Li₄¹⁰⁺ as an even chain: a lower bound from the local energy of a Jastrow function, built term by term from a shortlist

Two electrons move around these fixed nuclei, with positions (x, y, z) in bohr:
  1: charge 3 at (0, 0, −1.05)
  2: charge 3 at (0, 0, −0.35)
  3: charge 3 at (0, 0, 0.35)
  4: charge 3 at (0, 0, 1.05)
E is the ground-state energy. In atomic units, without the constant repulsion between the nuclei, H = −∇²/2 + V, where ∇ acts on the coordinates of both electrons, u is the distance between them, and V is 1/u plus the sum over electrons and nuclei of −(charge)/(distance). Write Δ for ∇².
A variational calculation with many Gaussians gives −30.231, a little above E (computed). The task is to prove a lower bound without a basis set.

Terms that are alike share a coefficient, and are written as sums:
  Σ is over all the nuclei
  Σ_A is over nuclei 1 and 4
  Σ_B is over nuclei 2 and 3
  Σ_K is over the pairs (1, 2) and (4, 3), 0.70 apart
  Σ_L is over the pair (2, 3), 0.70 apart
Inside a sum, a is an electron's distance from the first nucleus and b from the second. So |∇a| = 1 and Δa = 2/a, and c = ∇a·∇b is the cosine of the angle between the directions to the two nuclei. Also r² = x² + y² + z². A term for one electron stands for its sum over both.
Terms for both electrons depend on u and, inside a sum, on the electrons' distances a₁ and a₂ from the nucleus, on Hylleraas's coordinates s = a₁ + a₂ and t = a₁ − a₂, and on the scalar product h of their positions measured from it. In those terms p = a₁a₂, and c is instead h/p, the cosine of the angle between the electrons. Then
  |∇s|² = 2, |∇t|² = 2, |∇u|² = 2, |∇h|² = (s² + t²)/2, ∇s·∇t = 0, ∇s·∇u = s(1 − c)/u, ∇s·∇h = sc, ∇t·∇u = t(1 + c)/u, ∇t·∇h = −tc, ∇u·∇h = −u, Δs = 2s/p, Δt = −2t/p, Δu = 4/u, Δh = 0.
They may also use w = z/(0.2 + r²), with a subscript for the electron.

The local energy of φ = exp(−S) is
  W = Hφ/φ = V + ΔS/2 − |∇S|²/2.
For any state ψ, integration by parts gives ⟨ψ|H − W|ψ⟩ = ∫|∇ψ − ψ∇φ/φ|²/2 ≥ 0, so E ≥ inf W (Barta's inequality). Here S must be finite inside the region. It may have cusps, but no kink across a surface, which would add a delta function to W. W is concave in the coefficients of S, so optimizing them is a convex problem with one constraint for each configuration, and only a few constraints are active. Adding a multiple of f to S changes W at the rate Δf/2 − ∇S·∇f. It can raise the best bound by at most its coefficient times the sum of these rates, weighted by the active constraints' Lagrange multipliers. Limits are for ε → 0⁺. Where W diverges, the constraint is that its leading coefficient is not negative, and the rates are those of that coefficient. The rates use the printed coefficients. Multipliers and optimized values are only computed. The multipliers add up to 1, apart from those where W diverges, and negligible ones are left out. “Proved” means that W ≥ the bound was verified for all configurations by interval arithmetic on boxes, with 1/r as a coordinate far away, and with each pole bounded through its coefficient. In six dimensions that is costly, so only the last S is proved. To keep it affordable, the optimization holds the coefficient of each pole at a nucleus above 0.036, and that of 1/u above 0.15. The proved bound is rounded down, and the gaps and the final percentage come from the printed energies.

Start with S = α Σ_A(a) + β Σ_B(a), a product of orbitals on all the nuclei. W's poles at the nuclei must not be negative, so α ≥ 3 and β ≥ 3. But far away all the ∇a are parallel, so |∇S|² tends to at least 288, and the best bound is only −144. S needs each cusp only near its own nucleus.

The first new term comes from a scan of logarithms and reciprocals of sums over the nuclei, with constants sized from the charges and the variational calculation. Every candidate in turn is added, with all the coefficients roughly optimized, and one is picked by how much of the gap to the computed E it closes, with a penalty for its length. The other candidates shown are sampled afterwards, favouring those that gain, but leaving out any that beat it or nearly tie.

Round 1. About 40 candidates are tried for a term γf, including these:
  f = ln(Σ(1/(0.5 + a²))), for which, with m for the sum, ∇m = Σ((−2a/(0.5 + a²)²)∇a), Δm = Σ(8a²/(0.5 + a²)³ − 6/(0.5 + a²)²) and Δf = Δm/m − |∇m|²/m².
  f = ln(Σ(exp(−4a))), for which, with m for the sum, ∇m = Σ((−4 exp(−4a))∇a), Δm = Σ((16 − 8/a) exp(−4a)) and Δf = Δm/m − |∇m|²/m².
  f = ln(0.5 Σ_A(exp(−3a)) + Σ_B(exp(−3a))).
With all the coefficients optimized again:
  f | best γ | bound
  ln(Σ(1/(0.5 + a²))) | no gain (meaning under about 1% of what is left to gain)
  ln(Σ(exp(−4a))) | −0.76 | −32.8
  ln(0.5 Σ_A(exp(−3a)) + Σ_B(exp(−3a))) | −1.2 | −31.4
Keep ln(0.5 Σ_A(exp(−3a)) + Σ_B(exp(−3a))), so that S = α Σ_A(a) + β Σ_B(a) + γ ln(0.5 Σ_A(exp(−3a)) + Σ_B(exp(−3a))).
Refined further, the optimum has γ ≈ −1.16, β ≈ 0.161 and α ≈ 0.468, and before rounding gives inf W ≈ −31.43 (computed), which leaves a gap of 1.2 to the computed E.
At the optimum, the active constraints are:
  (1) electron 1 at (0.1, 0, −0.06), 0.31 from nucleus 2; electron 2 at (−0.28, 0, 0.67), 0.43 from nucleus 3; u ≈ 0.82: multiplier 0.42
  (2) electron 1 at (0, 0, 1.29), 0.24 from nucleus 4; electron 2 at (0, 0, −0.02), 0.33 from nucleus 2; u ≈ 1.3: multiplier 0.41
  (3) electron 1 at (0.23, 0, −0.6), 0.34 from nucleus 2; electron 2 at (−0.23, 0, 0.6), 0.34 from nucleus 3; u ≈ 1.3: multiplier 0.17

Later terms often gain nothing until others are there, so a larger search, which is not shown, first makes a shortlist. From about 230 simple terms, sized in the same way, it adds many to S, picking each to reduce the mean square of W's shortfall below a goal near the computed E. It then drops the least useful of them until nine are left, and repeats the adding and dropping twice more.
The later rounds go back to the S of round 1, and only decide in what order to add these terms, and when to stop. Each optimizes roughly with every unused one, then fully with the three that look best, and keeps the best of those. Their pairs are tried too, and the best pair is kept instead if it does clearly better and none of the three gains much alone. Only then are the pairs shown, without near-ties. A few other terms are drawn at random for comparison. They are never kept, and are left out if they nearly tie with the best of the three, or beat it.

Round 2. The shortlist has nine candidates for a term δf, and these look best:
  f = ln(Σ(1/(0.5 + a)⁴)), for which, with m for the sum, ∇m = Σ((−4/(0.5 + a)⁵)∇a), Δm = Σ(20/(0.5 + a)⁶ − 8/(a(0.5 + a)⁵)) and Δf = Δm/m − |∇m|²/m².
  f = ln(1 + u), Δf = 4/(u(1 + u)) − 2/(1 + u)².
  f = Σ_A(t²/(0.5 + u)), Δf = Σ_A(4/(0.5 + u) − 4t²/(p(0.5 + u)) − 4t²(2 + c)/(u(0.5 + u)²) + 4t²/(0.5 + u)³).
Others, for comparison:
  f = Σ_L(ln(a + b)), Δf = Σ_L(2/(a(a + b)) + 2/(b(a + b)) − 2(1 + c)/(a + b)²).
  f = Σ_B(t²u/(2 + s)²), Δf = Σ_B(4t²(2 + c)/(u(2 + s)²) + 4u/(2 + s)² − 4t²u/(p(2 + s)²) + 4st²(c − 1)/(u(2 + s)³) − 4st²u/(p(2 + s)³) + 12t²u/(2 + s)⁴).
  f = Σ_K(1/(0.3 + ab)), Δf = Σ_K(−2a/(b(0.3 + ab)²) − 2b/(a(0.3 + ab)²) − 2c/(0.3 + ab)² + 2a²/(0.3 + ab)³ + 2b²/(0.3 + ab)³ + 4abc/(0.3 + ab)³).
With all the coefficients optimized again:
  f | rates at (1), (2), (3) | weighted sum | best δ | bound
  ln(Σ(1/(0.5 + a)⁴)) | 6.3, 7.7, 11 | 7.7 | 0.019 | −31.32
  ln(1 + u) | −0.43, −1.5, −1.7 | −1.1 | −0.37 | −31.24
  Σ_A(t²/(0.5 + u)) | −1.1, −2.1, −6.5 | −2.4 | −0.094 | −31.34
  Σ_L(ln(a + b)) | 4.5, 4.9, −4.2 | 3.2 | 0.057 | −31.30
  Σ_B(t²u/(2 + s)²) | 0.14, −1.9, −0.11 | −0.74 | −0.11 | −31.35
  Σ_K(1/(0.3 + ab)) | −1.6, 5.9, 3.9 | 2.4 | 0.0097 | −31.40
Keep ln(1 + u), so that S = α Σ_A(a) + β Σ_B(a) + γ ln(0.5 Σ_A(exp(−3a)) + Σ_B(exp(−3a))) + δ ln(1 + u).
Refined further, the optimum has δ ≈ −0.373, γ ≈ −1.12, β ≈ 0.252 and α ≈ 0.501, and before rounding gives inf W ≈ −31.24 (computed), which leaves a gap of 1.0.
At the optimum, the active constraints are:
  (1) electron 1 at (0.19, 0, −0.14), 0.28 from nucleus 2; electron 2 at (0.29, 0, 0.65), 0.42 from nucleus 3; u ≈ 0.80: multiplier 0.628
  (2) electron 1 at (0.01, 0, 1.25), 0.20 from nucleus 4; electron 2 at (0.09, 0, −0.08), 0.28 from nucleus 2; u ≈ 1.3: multiplier 0.37
  (3) electron 1 at (0.19, 0, 0.21), 0.24 from nucleus 3; electron 2 at (0.19, 0, −0.21), 0.24 from nucleus 2; u ≈ 0.42: multiplier 0.002

Round 3. The shortlist has eight candidates for a term ηf, and these look best:
  f = Σ_A(t²/(0.5 + u)).
  f = w₁w₂.
  f = ln(Σ(1/(0.5 + a)⁴)).
Others, for comparison:
  f = Σ_B(u²/(0.3 + s)²), Δf = Σ_B(12/(0.3 + s)² − 8s(1 − c)/(0.3 + s)³ − 4su²/(p(0.3 + s)³) + 12u²/(0.3 + s)⁴).
  f = Σ_K(1/(a² + b²)), Δf = Σ_K(−12/(a² + b²)² + 8a²/(a² + b²)³ + 8b²/(a² + b²)³ + 16abc/(a² + b²)³).
With all the coefficients optimized again:
  f | rates at (1), (2), (3) | weighted sum | best η | bound
  Σ_A(t²/(0.5 + u)) | −2.2, −1.6, 1.6 | −2.0 | −0.093 | −31.10
  w₁w₂ | 4.0, 2.4, 8.1 | 3.4 | 0.043 | −31.15
  ln(Σ(1/(0.5 + a)⁴)) | 7.9, 3.4, −0.11 | 6.2 | 0.018 | −31.14
  Σ_B(u²/(0.3 + s)²) | 3.4, −1.9, 11 | 1.5 | 0.056 | −31.18
  Σ_K(1/(a² + b²)) | 5.5, 16, 10 | 9.4 | 0.0031 | −31.21
Keep Σ_A(t²/(0.5 + u)), so that S = α Σ_A(a) + β Σ_B(a) + γ ln(0.5 Σ_A(exp(−3a)) + Σ_B(exp(−3a))) + δ ln(1 + u) + η Σ_A(t²/(0.5 + u)).
Refined further, the optimum has η ≈ −0.0947, δ ≈ −0.261, γ ≈ −1.13, β ≈ 0.268 and α ≈ 0.425, and before rounding gives inf W ≈ −31.1 (computed), which leaves a gap of 0.87.
At the optimum, the active constraints are:
  (1) electron 1 at (0.04, 0.12, −0.12), 0.26 from nucleus 2; electron 2 at (0.35, 0, 0.67), 0.47 from nucleus 3; u ≈ 0.86: multiplier 0.67
  (2) electron 1 at (0, 0, 1.26), 0.21 from nucleus 4; electron 2 at (0.17, 0, −0.11), 0.29 from nucleus 2; u ≈ 1.4: multiplier 0.23
  (3) electron 1 at (0, 0, 0.53), 0.18 from nucleus 3; electron 2 at (0, 0, 1.23), 0.18 from nucleus 4; u ≈ 0.70: multiplier 0.1

Round 4. The shortlist has seven candidates for a term ζf, and these look best:
  f = ln(Σ(1/(0.5 + a)⁴)).
  f = w₁w₂.
  f = Σ_A(t²/(2 + s + u)²), Δf = Σ_A(4/(2 + s + u)² − 4t²/(p(2 + s + u)²) − 8t²(2 + c)/(u(2 + s + u)³) − 4st²/(p(2 + s + u)³) + 12st²(1 − c)/(u(2 + s + u)⁴) + 24t²/(2 + s + u)⁴).
Others, for comparison:
  f = Σ_A(a²/(0.3 + a)), Δf = Σ_A(6/(0.3 + a) − 6a/(0.3 + a)² + 2a²/(0.3 + a)³).
  f = z²/(0.1 + r²), Δf = 2/(0.1 + r²) − 14z²/(0.1 + r²)² + 8r²z²/(0.1 + r²)³.
  f = ln(1.5 Σ_A(exp(−1.5a)) + Σ_B(exp(−1.5a))).
  f = Σ_B(u/(0.3 + s)²), Δf = Σ_B(4/(u(0.3 + s)²) − 4s(1 − c)/(u(0.3 + s)³) − 4su/(p(0.3 + s)³) + 12u/(0.3 + s)⁴).
With all the coefficients optimized again:
  f | rates at (1), (2), (3) | weighted sum | best ζ | bound
  ln(Σ(1/(0.5 + a)⁴)) | 6.7, 6.4, −3.5 | 5.6 | 0.023 | −31.02
  w₁w₂ | 4.1, 1.8, −2.0 | 3.0 | 0.042 | −31.03
  Σ_A(t²/(2 + s + u)²) | 0.079, 0.13, 0.40 | 0.12 | 2.1 | −30.91
  Σ_A(a²/(0.3 + a)) | 1.2, −2.2, −0.61 | 0.24 | 0.064 | −31.09
  z²/(0.1 + r²) | 3.8, 3.6, −9.3 | 2.4 | 0.024 | −31.07
  ln(1.5 Σ_A(exp(−1.5a)) + Σ_B(exp(−1.5a))) | −0.61, 0.39, −2.1 | −0.53 | −0.24 | −31.01
  Σ_B(u/(0.3 + s)²) | 0.16, 0.53, 3.4 | 0.57 | 0.032 | −31.08
Keep Σ_A(t²/(2 + s + u)²), so that S = α Σ_A(a) + β Σ_B(a) + γ ln(0.5 Σ_A(exp(−3a)) + Σ_B(exp(−3a))) + δ ln(1 + u) + η Σ_A(t²/(0.5 + u)) + ζ Σ_A(t²/(2 + s + u)²).
Refined further, the optimum has ζ ≈ 2.1, η ≈ −0.183, δ ≈ −0.317, γ ≈ −1.12, β ≈ 0.252 and α ≈ 0.504, and before rounding gives inf W ≈ −30.91 (computed), which leaves a gap of 0.68.
At the optimum, the active constraints are:
  (1) electron 1 at (0.05, 0.12, −0.13), 0.26 from nucleus 2; electron 2 at (0.33, 0, 0.67), 0.46 from nucleus 3; u ≈ 0.86: multiplier 0.715
  (2) electron 1 at (0, 0, 1.19), 0.14 from nucleus 4; electron 2 at (0.2, 0, −0.13), 0.30 from nucleus 2; u ≈ 1.3: multiplier 0.23
  (3) electron 1 at (0, 0, 1.47), 0.42 from nucleus 4; electron 2 at (0, 0, −1/ε), far away: multiplier 0.05
  (4) electron 1 at (0.09, 0, −0.18), 0.19 from nucleus 2; electron 2 at (0.09, 0, 0.18), 0.19 from nucleus 3; u ≈ 0.36: multiplier 0.005
  (5) electron 1 at (ε, 0, 1.05), on nucleus 4; electron 2 at (0.48, 0, 0.58), 0.53 from nucleus 3; u ≈ 0.67: εW → α − 2.35γ − 1.15η − 0.144ζ − 3 (to three digits), multiplier 0.087

Round 5. The shortlist has six candidates for a term κf, and these look best:
  f = Σ_B(1/(0.3 + a²)), Δf = Σ_B(8a²/(0.3 + a²)³ − 6/(0.3 + a²)²).
  f = w₁w₂.
  f = Σ_B(t²u/(0.3 + s)³), Δf = Σ_B(4t²(2 + c)/(u(0.3 + s)³) + 4u/(0.3 + s)³ − 4t²u/(p(0.3 + s)³) + 6st²(c − 1)/(u(0.3 + s)⁴) − 6st²u/(p(0.3 + s)⁴) + 24t²u/(0.3 + s)⁵).
Others, for comparison:
  f = Σ_B(t⁴/(2 + s)⁴), Δf = Σ_B(24t²/(2 + s)⁴ − 8t⁴/(p(2 + s)⁴) − 8st⁴/(p(2 + s)⁵) + 40t⁴/(2 + s)⁶).
  f = Σ_A(ln(0.3 + s + u)), Δf = Σ_A(4/(u(0.3 + s + u)) + 2s/(p(0.3 + s + u)) − 4/(0.3 + s + u)² − 2s(1 − c)/(u(0.3 + s + u)²)).
With all the coefficients optimized again:
  f | rates at (1), (2), (3), (4), (5) | weighted sum | best κ | bound
  Σ_B(1/(0.3 + a²)) | −8.4, 1.3, 7.3, −45, 0 | −5.6 | −0.0058 | −30.88
  w₁w₂ | 4.6, 1.9, 0, 11, 0 | 3.8 | 0.044 | −30.80
  Σ_B(t²u/(0.3 + s)³) | 1.5, −0.51, 0, 5.1, 0 | 0.98 | 0.039 | −30.88
  Σ_B(t⁴/(2 + s)⁴) | 0.0090, −0.047, 0, 0.049, 0 | −0.0041 | no gain
  Σ_A(ln(0.3 + s + u)) | 0.88, −1.6, 0, 7.1, 0.61 | 0.35 | 0.12 | −30.87
Keep w₁w₂, so that S = α Σ_A(a) + β Σ_B(a) + γ ln(0.5 Σ_A(exp(−3a)) + Σ_B(exp(−3a))) + δ ln(1 + u) + η Σ_A(t²/(0.5 + u)) + ζ Σ_A(t²/(2 + s + u)²) + κw₁w₂.
Refined further, the optimum has κ ≈ 0.0437, ζ ≈ 2.2, η ≈ −0.178, δ ≈ −0.327, γ ≈ −1.11, β ≈ 0.232 and α ≈ 0.529, and before rounding gives inf W ≈ −30.8 (computed), which leaves a gap of 0.57.
The search went on, but no later round gained much on its own, so the rest of the shortlist is left unused, although the whole of it had given a higher bound.

With the coefficients rounded one at a time, optimizing the rest again, and with room left for the interval arithmetic,
  S = 0.53 Σ_A(a) + 0.228 Σ_B(a) − 1.115 ln(0.5 Σ_A(exp(−3a)) + Σ_B(exp(−3a))) − 0.3 ln(1 + u) − 0.18 Σ_A(t²/(0.5 + u)) + 2.2 Σ_A(t²/(2 + s + u)²) + 0.04w₁w₂
is proved to give E ≥ −30.85. Without the electrons' repulsion the energy would be −31.91 (computed), so the bound recovers about 63% of what the repulsion adds.